He₂³⁺ at a bond length of 2 in a trap, lowest σu state: a two-sided bound from Temple's inequality, and the terms that raise the lower bound

An electron moves around two fixed nuclei on the z axis: A, of charge 2, at z = −1, and B, of charge 2, at z = 1. Its distances are a from A, b from B and r from the origin. A harmonic trap of frequency 1.5 is centred on the origin. E is the lowest level with angular momentum 0 about the z axis that is odd in z. In atomic units, without the constant Coulomb energy between A and B,
  H = −∇²/2 + V, with V = −2/a − 2/b + 9r²/8.
The task is to bound E from both sides, without a basis set. Proved bounds are rounded outwards at each step, starting from unrounded values. The window and the final percentages come from the printed energies, and a number after “at most” is rounded up.

Use the prolate spheroidal coordinates λ = (a + b)/2 and μ = (a − b)/2, and let p = λ² − μ², so that λ ≥ 1, −1 ≤ μ ≤ 1 and V = 9(−1 + λ² + μ²)/8 − 4λ/p. The lowest state is unique and has no nodes beyond those that its symmetry forces, so it is χ times a function of λ and μ that is even in μ, where χ = z. As ∇²χ = 0, ∇²(χf) = χΔf, where Δf = ∇²f + 2∇χ·∇f/χ. Then
  |∇λ|² = (λ² − 1)/p, |∇μ|² = (1 − μ²)/p, ∇λ·∇μ = 0, Δλ = 4λ/p − 2/(λp), Δμ = 2/(μp) − 4μ/p.

Let E₁ be the next level among states of this form, or the start of their continuum if there is none. On these states (H − E)(H − E₁) ≥ 0, as no level lies between. For a trial state with mean ⟨H⟩ < E₁ and variance σ² = ⟨H²⟩ − ⟨H⟩², that gives
  ⟨H⟩ − σ²/(E₁ − ⟨H⟩) ≤ E ≤ ⟨H⟩ (Temple's inequality).
E₁ may be replaced by a proved lower bound that is still above ⟨H⟩, but not by a variational estimate, which is too high. So first bound E₁ from below.

Share the kinetic energy between K = −κ∇²/2 − 2/a − 2/b and L = −η²∇²/2 + 9r²/8, with κ + η² = 1.
Take K first. In every state of this symmetry ⟨1/a⟩ = ⟨1/b⟩, so both nuclei may be put at A. Dropping the condition on parity can then only lower each level. The result is hydrogen-like, with levels −8/(κn²), and among all states with this angular momentum about the axis there is one with n = 1 below those with n = 2. So its two lowest levels are at least K₀ = −8/κ and K₁ = −2/κ.
Now take L. This is an oscillator with frequencies 1.5η across the axis and 1.5η along it. So its two lowest levels are at least L₀ = 3.75η and L₁ = 6.75η.
By Weyl's inequality, E₁ is at least K₁ + L₀ and at least K₀ + L₁. Scan η from 0 to 0.95 in steps of 0.05. Some of the results, including the best, are:
  η | K₁ + L₀ | K₀ + L₁
  0 | −2.00 | −8.00
  0.3 | −1.08 | −6.77
  0.6 | −0.88 | −8.45
  0.9 | −7.16 | −36.04
  0.5 | −0.80 | −7.30
The best is η = 0.5, which proves E₁ ≥ −0.80.

So use E₁ ≥ −0.8. Now take ψ = χP exp(−S). For any function g,
  H(χg exp(−S)) = χ(Wg + ∇S·∇g − Δg/2) exp(−S), with W = V + ΔS/2 − |∇S|²/2.
The variance is the mean square of Hψ/ψ − ⟨H⟩, the deviation of the local energy. Each round shows how much of it lies in a few regions, but chooses its term by scanning a fixed list of 14 terms for P and 3 for S. A constant in a denominator is tried at two values, and the better is used. Terms are ranked by the lower bound that they give. The best term, one of the next four, the one with the lowest ⟨H⟩ and a few drawn at random are shortlisted and optimized more thoroughly, and the best of them is kept. A large variational calculation, which is no part of the proof, is done first to set the regions and the constants, to measure gains and to judge when to stop.
The tables below are only computed. Those of the shortlists use unrounded values, and leave out near-ties with the best. For each state that is kept, P is optimized again after S is rounded, and ⟨H⟩ and σ² are enclosed by quadrature with rigorous error bounds.

Start with S = 3.6λ and P = 1. The local energy is
  W = −3.6/(λp) − 6.48(λ² − 1)/p + 1.125(−1 + λ² + μ²) + 3.2λ/p,
so its mean and variance follow from those of its terms, which are shown rounded:
  term | mean | covariances with the terms so far
  1/(λp) | 1.06393 | 1.16465
  (λ² − 1)/p | 0.508112 | −0.077269, 0.0738373
  −1 + λ² + μ² | 1.191337 | −0.246506, 0.171951, 0.583032
  λ/p | 1.44657 | 1.14388, −0.030961, −0.160964, 1.15579
Then ⟨H⟩ ≈ −1.1534 and σ² ≤ 0.423. Temple's correction is at most 0.423/0.353 ≤ 1.20, which proves −2.36 ≤ E ≤ −1.153.

Round 1. Of four regions, which may overlap, those with the most variance are:
  region | probability | share of σ² | mean deviation there
  min(a, b) < 0.2 | 6% | 38% | −1.0
  λ < 1.03 | 8% | 25% | 0.5
  λ > 1.64 | 8% | 11% | 0.42
With S = αλ, some shortlisted terms for P have these values of ∇S·∇g − Δg/2:
  g = μ⁴: 2(7μ⁴ − 5μ²)/p
  g = μ²/λ: (−3/λ + αμ²/λ² + 6μ²/λ − αμ²)/p
  g = λ²μ²: (−3λ² + 3μ² − 2αλμ² + 2αλ³μ²)/p
  g = λ²: (3 − 2αλ − 5λ² + 2αλ³)/p
With all the parameters optimized again for each shortlisted term:
  term | its coefficient | ⟨H⟩ | σ² | lower bound
  1/(3 + λ + μ) + 1/(3 + λ − μ) in P | −2.9 | −1.1889 | 0.0817 | −1.399
  μ⁴ in P | 0.17 | −1.1775 | 0.134 | −1.532
  μ²/λ in P | 0.25 | −1.1741 | 0.190 | −1.681
  λ²μ² in P | 0.25 | −1.1719 | 0.213 | −1.744
  λ² in P | −0.10 | −1.1592 | 0.376 | −2.21
Keep 1/(3 + λ + μ) + 1/(3 + λ − μ) in P. Rounded, S = 2.7λ and P = 1 − 2.9(1/(3 + λ + μ) + 1/(3 + λ − μ)).
Then ⟨H⟩ ≈ −1.1887 and σ² ≤ 0.0822. Temple's correction is at most 0.0822/0.388 ≤ 0.212, which proves −1.401 ≤ E ≤ −1.188.

Round 2. Of four regions, which may overlap, those with the most variance are:
  region | probability | share of σ² | mean deviation there
  min(a, b) < 0.2 | 7% | 25% | −0.15
  λ < 1.03 | 8% | 21% | 0.34
  λ > 1.64 | 7% | 21% | 0.15
With S = αλ, some shortlisted terms for P have these values of ∇S·∇g − Δg/2:
  g = μ²: (5μ² − 3)/p
  g = 1/(0.5 + λ): (−1/(λ(0.5 + λ)²) − α(λ² − 1)/(0.5 + λ)² + 2λ/(0.5 + λ)² − (λ² − 1)/(0.5 + λ)³)/p
  g = 1/λ: (α/λ² + 1/λ − α)/p
With all the parameters optimized again for each shortlisted term:
  term | its coefficient | ⟨H⟩ | σ² | lower bound
  μ² in P | 0.13 | −1.1903 | 0.0532 | −1.327
  λ² in P | −0.018 | −1.1913 | 0.0362 | −1.284
  1/(0.5 + λ) in P | 0.68 | −1.1916 | 0.0312 | −1.271
  1/λ in P | 0.33 | −1.1929 | 0.0273 | −1.262
Keep 1/λ in P. Rounded, S = 2.96λ and P = 1 − 3.3(1/(3 + λ + μ) + 1/(3 + λ − μ)) + 0.34/λ.
Then ⟨H⟩ ≈ −1.19284 and σ² ≤ 0.0277. Temple's correction is at most 0.0277/0.392 ≤ 0.0707, which proves −1.2636 ≤ E ≤ −1.1928.

Round 3. Of four regions, which may overlap, those with the most variance are:
  region | probability | share of σ² | mean deviation there
  min(a, b) < 0.2 | 7% | 18% | 0.06
  λ < 1.03 | 7% | 21% | −0.09
  λ > 1.64 | 7% | 19% | 0.05
With S = αλ, some shortlisted terms for P have these values of ∇S·∇g − Δg/2:
  g = λμ⁴: (2λ(6μ⁴ − 5μ²) + μ⁴/λ + αμ⁴(λ² − 1))/p
  g = 1/λ²: (1/λ⁴ + 2α/λ³ + 1/λ² − 2α/λ)/p
  g = μ⁶: 3(9μ⁶ − 7μ⁴)/p
With all the parameters optimized again for each shortlisted term:
  term | its coefficient | ⟨H⟩ | σ² | lower bound
  λμ⁴ in P | −0.0090 | −1.1924 | 0.0225 | −1.250
  1/λ² in P | −0.050 | −1.1926 | 0.0258 | −1.258
  λ² in S | 0.032 | −1.1931 | 0.0266 | −1.261
  μ⁴ in P | −0.014 | −1.1925 | 0.0206 | −1.245
  μ⁶ in P | −0.011 | −1.1928 | 0.0170 | −1.236
Keep μ⁶ in P, although λ² in S gives a lower ⟨H⟩. Rounded, S = 2.9λ and P = 1 − 3.27(1/(3 + λ + μ) + 1/(3 + λ − μ)) + 0.3/λ − 0.01μ⁶.
Then ⟨H⟩ ≈ −1.19276 and σ² ≤ 0.0175. Temple's correction is at most 0.0175/0.392 ≤ 0.0447, which proves −1.2375 ≤ E ≤ −1.1927.

Round 4. Of four regions, which may overlap, those with the most variance are:
  region | probability | share of σ² | mean deviation there
  λ < 1.03 | 7% | 11% | −0.09
  λ > 1.64 | 8% | 53% | 0.18
  μ² < 0.15 | 7% | 16% | −0.16
With S = αλ, some shortlisted terms for P have these values of ∇S·∇g − Δg/2:
  g = 1/(3 + λ): (−1/(λ(3 + λ)²) − α(λ² − 1)/(3 + λ)² + 2λ/(3 + λ)² − (λ² − 1)/(3 + λ)³)/p
  g = λ: (1/λ − α − 2λ + αλ²)/p
With all the parameters optimized again for each shortlisted term:
  term | its coefficient | ⟨H⟩ | σ² | lower bound
  1/(3 + λ) in P | −1.6 | −1.19356 | 0.0122 | −1.2245
  λ in P | 0.12 | −1.19359 | 0.0120 | −1.2241
  λ² in S | 0.19 | −1.19408 | 0.00470 | −1.2060
Keep λ² in S. Rounded, S = 2.35λ + 0.19λ² and P = 1 − 3.18(1/(3 + λ + μ) + 1/(3 + λ − μ)) + 0.14/λ − 0.026μ⁶.
Then ⟨H⟩ ≈ −1.19409 and σ² ≤ 0.00472. Temple's correction is at most 0.00472/0.394 ≤ 0.0120, which proves −1.2061 ≤ E ≤ −1.1940.

Round 5. Of four regions, which may overlap, those with the most variance are:
  region | probability | share of σ² | mean deviation there
  min(a, b) < 0.2 | 7% | 22% | −0.02
  λ < 1.03 | 7% | 18% | −0.05
  λ > 1.64 | 7% | 34% | 0.02
With S = αλ + βλ², some shortlisted terms for P have these values of ∇S·∇g − Δg/2:
  g = 1/λ²: (1/λ⁴ + 2α/λ³ + 1/λ² + 4β/λ² − 2α/λ − 4β)/p
  g = 1/(0.5 + λ): (−1/(λ(0.5 + λ)²) + α(1 − λ²)/(0.5 + λ)² + 2β(λ − λ³)/(0.5 + λ)² + 2λ/(0.5 + λ)² + (1 − λ²)/(0.5 + λ)³)/p
  g = λμ²: (3λ(μ² − 1) + μ²/λ + αμ²(λ² − 1) + 2βλμ²(λ² − 1))/p
With all the parameters optimized again for each shortlisted term:
  term | its coefficient | ⟨H⟩ | σ² | lower bound
  μ² in S | −0.25 | −1.194344 | 8.46×10⁻⁴ | −1.19649
  1/λ² in P | −0.37 | −1.194368 | 7.25×10⁻⁴ | −1.19621
  1/(0.5 + λ) in P | 3.4 | −1.194374 | 6.44×10⁻⁴ | −1.19601
  λμ² in P | 0.0024 | −1.194105 | 0.00464 | −1.2059
Keep 1/(0.5 + λ) in P. Rounded, S = 1.73λ + 0.48λ² and P = 1 − 5.32(1/(3 + λ + μ) + 1/(3 + λ − μ)) − 1.33/λ − 0.038μ⁶ + 3.42/(0.5 + λ).
Then ⟨H⟩ ≈ −1.194373 and σ² ≤ 6.60×10⁻⁴. Temple's correction is at most 6.60×10⁻⁴/0.394 ≤ 0.00168, which proves −1.19606 ≤ E ≤ −1.19437.

Round 6. Of four regions, which may overlap, those with the most variance are:
  region | probability | share of σ² | mean deviation there
  λ < 1.03 | 7% | 21% | 0.012
  λ > 1.64 | 7% | 10% | −0.009
  μ² < 0.15 | 8% | 38% | −0.045
With S = αλ + βλ², some shortlisted terms for P have these values of ∇S·∇g − Δg/2:
  g = μ⁴: 2(7μ⁴ − 5μ²)/p
  g = λμ⁴: (2λ(6μ⁴ − 5μ²) + μ⁴/λ + αμ⁴(λ² − 1) + 2βλμ⁴(λ² − 1))/p
  g = λ²μ²: (−3λ² + 3μ² − 2αλμ² − 4βλ²μ² + 2αλ³μ² + 4βλ⁴μ²)/p
With all the parameters optimized again for each shortlisted term:
  term | its coefficient | ⟨H⟩ | σ² | lower bound
  μ⁴ in P | −0.081 | −1.1943908 | 2.06×10⁻⁴ | −1.194913
  μ⁴ in S | −0.080 | −1.1944029 | 2.98×10⁻⁵ | −1.194478
  λμ⁴ in P | −0.057 | −1.1943773 | 4.37×10⁻⁴ | −1.19548
  λ²μ² in P | 0.0030 | −1.1943745 | 6.32×10⁻⁴ | −1.19598
Keep μ⁴ in S. Rounded, S = 1.59λ + 0.456λ² − 0.08μ⁴ and P = 1 − 4.145(1/(3 + λ + μ) + 1/(3 + λ − μ)) − 1.004/λ + 0.003μ⁶ + 2.058/(0.5 + λ).
Then ⟨H⟩ ≈ −1.19440300 and σ² ≤ 3.06×10⁻⁵. Temple's correction is at most 3.06×10⁻⁵/0.394 ≤ 7.77×10⁻⁵, which proves −1.1944807 ≤ E ≤ −1.1944029.
Only six rounds were planned, so stop here.

The window is 7.8×10⁻⁵ wide. The large variational calculation gives E ≈ −1.1944046 and E₁ ≤ 3.42 (computed). So 98% of the window lies below E, and a better bound on E₁ could cut Temple's correction by at most 92%.